A particle on an open chain of eight sites with three leads

A particle hops with amplitude −1 along the bonds 1–2, 2–3, 3–4, 4–5, 5–6, 6–7, 7–8, and along semi-infinite chains: two at site 3 and one at site 4. The graph's sites have energies ε, and the chains' sites 0. Is the bottom of the spectrum, E₀, a bound state below the band edge −2?
  (a) ε = (0, 1, 0, 0, 2, 3, 1, 1)
  (b) ε = (0, 0, 0, 1, 0, 0, 0, 0)
  (c) ε = (0, 0, 2, 2, 1, 0, 1, 2)
  (d) ε = (1, 0, 0, 1, 1, 1, 2, 0)

Bounds are rounded outwards (lower ones down, upper ones up). Percentages come from the rounded numbers as printed.

(a) No hopping is positive, so for any positive ψ, H minus the ratios Hψ/ψ is a sum of squares. The least ratio is therefore a lower bound, even if ψ is not normalizable. Let ψ change by a factor x with each step out along a chain, where the ratio is then −x − 1/x. With x = 3/5 and ψ = (4, 9, 25, 18, 5, 2, 1, 1), Hψ on the graph is
  −9, 9 − 4 − 25 = −20, −9 − 18 − 30 = −57, −25 − 5 − 54/5 = −204/5, 10 − 18 − 2 = −10, 6 − 5 − 1 = 0, 1 − 2 − 1 = −2, 1 − 1 = 0
The least ratio is −57/25 there and −34/15 outside, so E₀ ≥ −2.28.

For an upper bound, take x = 3/5 and ψ = (1, 2, 6, 4, 1, 0, 0, 0). A chain at site i has the amplitudes ψᵢx, ψᵢx², …, which add ψᵢ²x²/(1 − x²) to the squared norm and −2ψᵢ²x/(1 − x²) to the energy. Over the chains Σψᵢ² = 88, so ⟨H⟩ = [−2(2 + 12 + 24 + 4) + 4 + 2 − 88·(15/8)]/[58 + 88·(9/16)] = −486/215 ≤ −2.2604. As that is below −2, the particle binds.

Hence −2.28 ≤ E₀ ≤ −2.2604, a gap of 7.5% of the trial state's binding energy (2.2604 − 2 = 0.2604). Numerically (uncertified) E₀ ≈ −2.2638, so the lower bound has 83% of the slack.

(b) With x = 3/5 and ψ = (8, 17, 30, 15, 10, 7, 4, 2), Hψ is
  −17, −8 − 30 = −38, −17 − 15 − 36 = −68, 15 − 30 − 10 − 9 = −34, −15 − 7 = −22, −10 − 4 = −14, −7 − 2 = −9, −4
The least ratio is −34/15 there and −34/15 outside, so E₀ ≥ −34/15 ≥ −2.2667.

For an upper bound, take x = 3/5 and ψ = (2, 5, 9, 4, 3, 2, 1, 0). Over the chains Σψᵢ² = 178, so ⟨H⟩ = [−2(10 + 45 + 36 + 12 + 6 + 2) + 16 − 178·(15/8)]/[140 + 178·(9/16)] = −254/113 ≤ −2.2477. As that is below −2, the particle binds.

Hence −2.2667 ≤ E₀ ≤ −2.2477, a gap of 7.7% of the trial state's binding energy (2.2477 − 2 = 0.2477). Numerically E₀ ≈ −2.2545, so the lower bound has 64% of the slack.

(c) With x = 1 and ψ = (2, 3, 3, 2, 2, 3, 2, 1), Hψ is
  −3, −2 − 3 = −5, 6 − 3 − 2 − 6 = −5, 4 − 3 − 2 − 2 = −3, 2 − 2 − 3 = −3, −2 − 2 = −4, 2 − 3 − 1 = −2, 2 − 2 = 0
The least ratio is −5/3 there and −2 outside, so E₀ ≥ −2. So nothing binds below the band. Long waves on a chain approach −2, so E₀ = −2.

(d) With x = 5/8 and ψ = (2, 6, 11, 5, 2, 1, 1, 1), Hψ is
  2 − 6 = −4, −2 − 11 = −13, −6 − 5 − 55/4 = −99/4, 5 − 11 − 2 − 25/8 = −89/8, 2 − 5 − 1 = −4, 1 − 2 − 1 = −2, 2 − 1 − 1 = 0, −1
The least ratio is −9/4 there and −89/40 outside, so E₀ ≥ −9/4 = −2.25.

For an upper bound, take x = 5/8 and ψ = (1, 3, 6, 3, 1, 0, 0, 0). Over the chains Σψᵢ² = 81, so ⟨H⟩ = [−2(3 + 18 + 18 + 3) + 1 + 9 + 1 − 81·(80/39)]/[56 + 81·(25/39)] = −3109/1403 ≤ −2.2159. As that is below −2, the particle binds.

Hence −2.25 ≤ E₀ ≤ −2.2159, a gap of 16% of the trial state's binding energy (2.2159 − 2 = 0.2159). Numerically E₀ ≈ −2.2219, so the lower bound has 82% of the slack.